Second-order bounds on the quadrupole moment Θ_xx of pyrimidinium

Pyrimidinium, C₄H₅N₂⁺, is the planar ring NH–CH–N–CH–CH–CH, numbered 1 to 6 in that order. The ring atoms lie on a circle in the yz plane, with z pointing from its centre to N1 and numbers increasing from +z towards +y, and outside bonds are radial. It has N1–C2 = 1.35, C2–N3 = 1.31, N3–C4 = 1.34, C4–C5 = 1.41, C5–C6 = 1.39, C6–N1 = 1.35, N–H = 1.01 and C–H = 1.09 Å. Ĥ is the Coulomb Hamiltonian of 6 π electrons (36 more are frozen) in 6 orbitals: π₁² π₂² π₃² of Hartree–Fock (RHF) in cc-pVDZ, and the 3 virtual π combinations closest to the STO-3G space. Its rounded integrals define a finite-basis problem, not the continuum one. Energies are in Eh, with totals counted from E(RHF) = −263.070 Eh. The Fock levels are π₁ −0.823 (46% on N1), π₂ −0.659 (41% on N3), π₃ −0.588 (43% on C5), π₄ −0.062 (39% on C4), π₅ −0.004 (32% on C2) and π₆ 0.200 (25% on C4). Percentages are uncertified weights of orbitals on atoms and, below, of vectors in excitations i → a of the RHF determinant (only the largest are listed).

ψ is the lowest of 175 ¹A′ states (in Cs), and A is the quadrupole moment Θ_xx, ½Σq(3x² − r²) over all charges q, about the centre of nuclear charge (in ea₀²). Operators are projected on these states. Enclose ⟨A⟩ in ψ with a width quadratic in the error of the trial states φ: the normalized Møller–Plesset wavefunctions through a given order. A sharp floor under the second level may be used. Bounds are rounded outwards. Widths are taken from the printed bounds; other table entries, intermediate steps and diagnostics use unrounded values.

As exceptions, shares of the width and ratios quoted in the text come from the printed numbers. The bound s on the sine of φ's angle to ψ is rounded up.

The one-electron matrix of A has the rounded eigenvalues 1.304, 1.816, 1.986, 2.665, 2.751, 3.045, and the nuclei and frozen electrons add −21.186. Filling the unrounded ones from either end with 3 pairs gives A₋ = −10.98 ≤ A ≤ A₊ = −4.26. The second ¹A′ level (54% π₃ → π₄), rounded down, is β = 0.180. A verified Cholesky factorization of Ĥ − β plus a rank-one term proves that only ψ lies below it (this step needs the whole matrix, and is not timed below). Let E and a be the means in φ, r = (Ĥ − E)φ, σ = ‖r‖ and f = (A − a)φ. By Temple and Eckart, the sine of φ's angle to ψ is at most s = σ/√(σ² + (β − E)²).

For x ⊥ φ, subtracting [Ĥ, |x⟩⟨φ| − |φ⟩⟨x|] from A leaves ⟨A⟩ unchanged since ψ is an eigenstate (the hypervirial theorem). In φ, the mean becomes a′ = a − 2⟨r, x⟩ and the spread ρ = ‖f − Kx‖, where K is Ĥ − E projected off φ. Splitting ψ along and across φ then puts ⟨A⟩ between a′ ∓ 2sρ + s²(A∓ − a′ ∓ 2σ‖x‖), and solving Kx ≈ f removes the term linear in s.

Order 6 has E = −0.0650 and σ = 0.006215, so s = 0.006215/√(0.006215² + 0.2450²) ≈ 0.0254. It has a = −10.62584, ‖f‖ = 0.6861 and ⟨r, f⟩ = −0.00166. On f, K has mean 0.80583 and root mean square 0.84345, so the best multiple is x = (0.80583/0.84345²) f = 1.13 f, with ρ = 0.6861×√(1 − (0.80583/0.84345)²) ≈ 0.203. With x minimizing ρ among m vectors f, Kf, …:
m | ms | ρ | ‖x‖ | a′ | 2sρ | lower | upper
0 | – | 0.686 | 0 | −10.62584 | 0.0348 | −10.661 | −10.586
1 | 1 | 0.203 | 0.777 | −10.62209 | 0.0103 | −10.633 | −10.607
2 | 4 | 0.0761 | 0.928 | −10.62113 | 0.00386 | −10.626 | −10.613
4 | 7 | 0.0194 | 0.977 | −10.62090 | 0.000985 | −10.6222 | −10.6158
8 | 11 | 0.00159 | 0.985 | −10.62085 | 8.08×10⁻⁵ | −10.6212 | −10.6166
16 | 15 | 1.84×10⁻⁵ | 0.985 | −10.62085 | 9.31×10⁻⁷ | −10.6211 | −10.6167

At m = 8 the bounds are −10.62085 − 8.08×10⁻⁵ − 0.000643×(0.359 + 0.012) and −10.62085 + 8.08×10⁻⁵ + 0.000643×(6.361 + 0.012). The two terms in ρ are then 3.5% of the width, against 93% at m = 0. The last x is 11% π₁ → π₄, 11% π₃² → π₅² and 10% π₂ → π₅, and its largest contributions to a′ − a are 0.00062 (π₂ π₃ → π₄ π₅), 0.00032 (π₃² → π₅²) and 0.00026 (RHF).

Diagonalization gives −10.62067, from which these errors are counted. Each row uses the first m within 15% of its best width (before clipping to A's range), and the last column divides its width by 0.127, the distance from RHF's −10.748 to the uncertified true −10.621 (A₋ or A₊ marks a bound no better than that):
φ | dimension | σ | s | error of a | of the last a′ | width at m = 0 | m used | lower | upper | relative width
RHF | 1 | 0.231 | 0.789 | −0.13 | −0.18 | 5.1 | 1 | A₋ | −6.1 | 38
order 1 | 55 | 0.0972 | 0.388 | −0.073 | −0.045 | 1.8 | 4 | −10.8 | −9.6 | 9.4
order 2 | 165 | 0.0526 | 0.214 | −0.044 | −0.014 | 0.85 | 4 | −10.67 | −10.32 | 2.8
order 3 | 175 | 0.0306 | 0.125 | −0.026 | −0.0048 | 0.44 | 4 | −10.64 | −10.52 | 0.94
order 4 | 175 | 0.0181 | 0.0740 | −0.016 | −0.0016 | 0.24 | 8 | −10.625 | −10.587 | 0.30
order 6 | 175 | 0.00621 | 0.0254 | −0.0052 | −0.00017 | 0.075 | 8 | −10.6212 | −10.6166 | 0.036
order 8 | 175 | 0.00194 | 0.00793 | −0.0014 | −1.4×10⁻⁵ | 0.024 | 8 | −10.62074 | −10.62026 | 0.0038

From order 1 to order 8, s falls 49-fold, the plain width 75-fold and the corrected one 2500-fold. The RHF value, −10.748202, is first excluded by order 2, and order 8 proves that correlation in this space raises ⟨A⟩ by 0.12746 to 0.12795 ea₀². Of the uncertified shift, 0.127, changes of occupation (chiefly π₂ −0.065, π₃ −0.076, π₄ +0.066, π₅ +0.075 and π₆ +0.032) supply 0.165. The other −0.038 is off-diagonal, A_pq times the density matrix, with its largest terms from π₁–π₄ (2×0.161×(−0.0294) ≈ −0.0095), π₃–π₅ (2×0.112×(−0.0369) ≈ −0.0083) and π₂–π₄ (2×0.0664×(−0.0589) ≈ −0.0078).